The mean radius and kinetic energy of an electron screened by a frozen 1s cloud, for l = 0

One particle moves in the 3D continuum with H = −½∇² + V, where V = −2/r + (−1/r − 3) exp(−6r). Its lowest state with angular momentum l = 0 is ψ, with energy E₀. Enclose the mean radius ⟨r⟩ and the kinetic energy ⟨T⟩, using trial functions that are exp(−κr) times a polynomial of n terms. Bounds are rounded outwards. Widths are taken from the printed bounds; other table entries, intermediate steps and diagnostics use unrounded values.

The bound τ is rounded up, except where it multiplies another number. The table's energies E and the margin after “within” are rounded up too.

The cloud's potential is positive, so V ≥ −3/r, and the second l = 0 level is at least that Coulomb problem's, β = −9/8.

Take the radial trial function φ = (1 + r/8)g, with g = exp(−3r). Averages over the density g²r² are [rᵏ exp(−μr)] = 108(k + 2)!/(6 + μ)^(k + 3). Hφ = hg, with h = 7/(8r) − 4 − 9r/16 + (−1/r − 25/8 − 3r/8) exp(−6r). The squared norm is 1 + 1/8 + 1/192 = 217/192, while [(1 + r/8)h] = 21/8 − 249/64 − 17/32 − 3/128 − 3/4 − 13/32 − 49/2048 − 1/2048 = −3073/1024 ≈ −3.00098 and [h²] = 678469/82944 ≈ 8.17984. So E ≈ −2.6552, which before rounding leaves the variance σ² ≈ 0.18716. By Temple and Eckart, φ's angle to ψ has tan θ ≤ τ = σ/(β − E) = 0.43262/1.5302 ≈ 0.283.

A small angle alone does not bound an unbounded A. But expanding ⟨ψ|A|φ⟩ about either state shows that their means differ by at most τ(Δ + Δ_ψ), where Δ and Δ_ψ are the standard deviations of A in φ and ψ. For A = r, φ has ⟨A⟩ = 677/1302 ≈ 0.5200 and ⟨A²⟩ = 67/186, so Δ = 0.2997. The gap limits ψ's spread: Aψ's excited part has the energy ½⟨A′²⟩, so Δ_ψ² ≤ ⟨A′²⟩/(2(β − E)) ≤ 0.5717². So ⟨A⟩ ≤ 0.5200 + 0.2827×(0.2997 + 0.5717) ≈ 0.7664. From below, A ≥ 0 is enough (Weinhold): ⟨A⟩ ≥ ⟨ψ|A|φ⟩²/0.5200 ≥ (0.5200 − 0.2827×0.2997)²/(0.5200(1 + τ²)) ≈ 0.3373.

Take A = T. For l = 0, the kinetic energy T obeys T/2 − 3/r ≥ −9, so T ≤ 2(H + 9). The error δ = φ − ψ cos θ has ‖δ‖² ≤ τ²/(1 + τ²) = 0.07401 and, by Temple, ⟨δ|H − E₀|δ⟩ = E − E₀ ≤ σ²/(β − E) = 0.1224. So ⟨δ|T|δ⟩ ≤ 2(0.122 + 0.0740×6.345) ≈ 1.19. In φ, ⟨A⟩ = 1803/434 ≈ 4.154, and since √⟨A⟩ is a norm, cos θ √⟨A⟩ in ψ is within 1.09 of 2.038. That gives [0.9, 10.6].

Each row takes the round κ with the least τ, in a range set by a numerical estimate of ⟨r⟩, with round coefficients up to n = 2 and Ritz vectors beyond, all evaluated in exact rationals. The times leave out the search:
n | κ | ms | E | σ | τ | ⟨r⟩ in φ | in ψ | ⟨T⟩ in φ | in ψ
1 | 3 | 0.5 | −2.62500 | 0.564 | 0.376 | 0.5000 | [0.268, 0.826] | 4.500 | [0.4, 14.3]
2 | 3 | 0.9 | −2.65524 | 0.433 | 0.283 | 0.5200 | [0.337, 0.767] | 4.154 | [0.9, 10.6]
3 | 3 | 2 | −2.68932 | 0.0950 | 0.0608 | 0.5858 | [0.541, 0.642] | 3.476 | [2.63, 4.45]
4 | 3 | 3 | −2.68934 | 0.0584 | 0.0374 | 0.5852 | [0.558, 0.620] | 3.478 | [2.94, 4.06]
6 | 11/3 | 7 | −2.68940 | 0.00573 | 0.00367 | 0.5854 | [0.5828, 0.5888] | 3.478 | [3.42, 3.54]
8 | 4 | 9 | −2.68940 | 0.000947 | 0.000606 | 0.58542 | [0.58499, 0.58598] | 3.478 | [3.469, 3.488]
12 | 13/3 | 19 | −2.68940 | 3.44×10⁻⁵ | 2.20×10⁻⁵ | 0.585423 | [0.585407, 0.585444] | 3.47825 | [3.47792, 3.47858]

The last intervals are 0.0063% and 0.019% of their middles wide. Finite differences (uncertified) give ⟨r⟩ = 0.5854 and ⟨T⟩ = 3.478, and the rest of the spectrum from −0.565, so β keeps 74% of the gap. The worked φ's true tan θ is 0.10, against 0.29. For ⟨r⟩, the true Δ_ψ is 0.352, against the last row's bound of 0.566.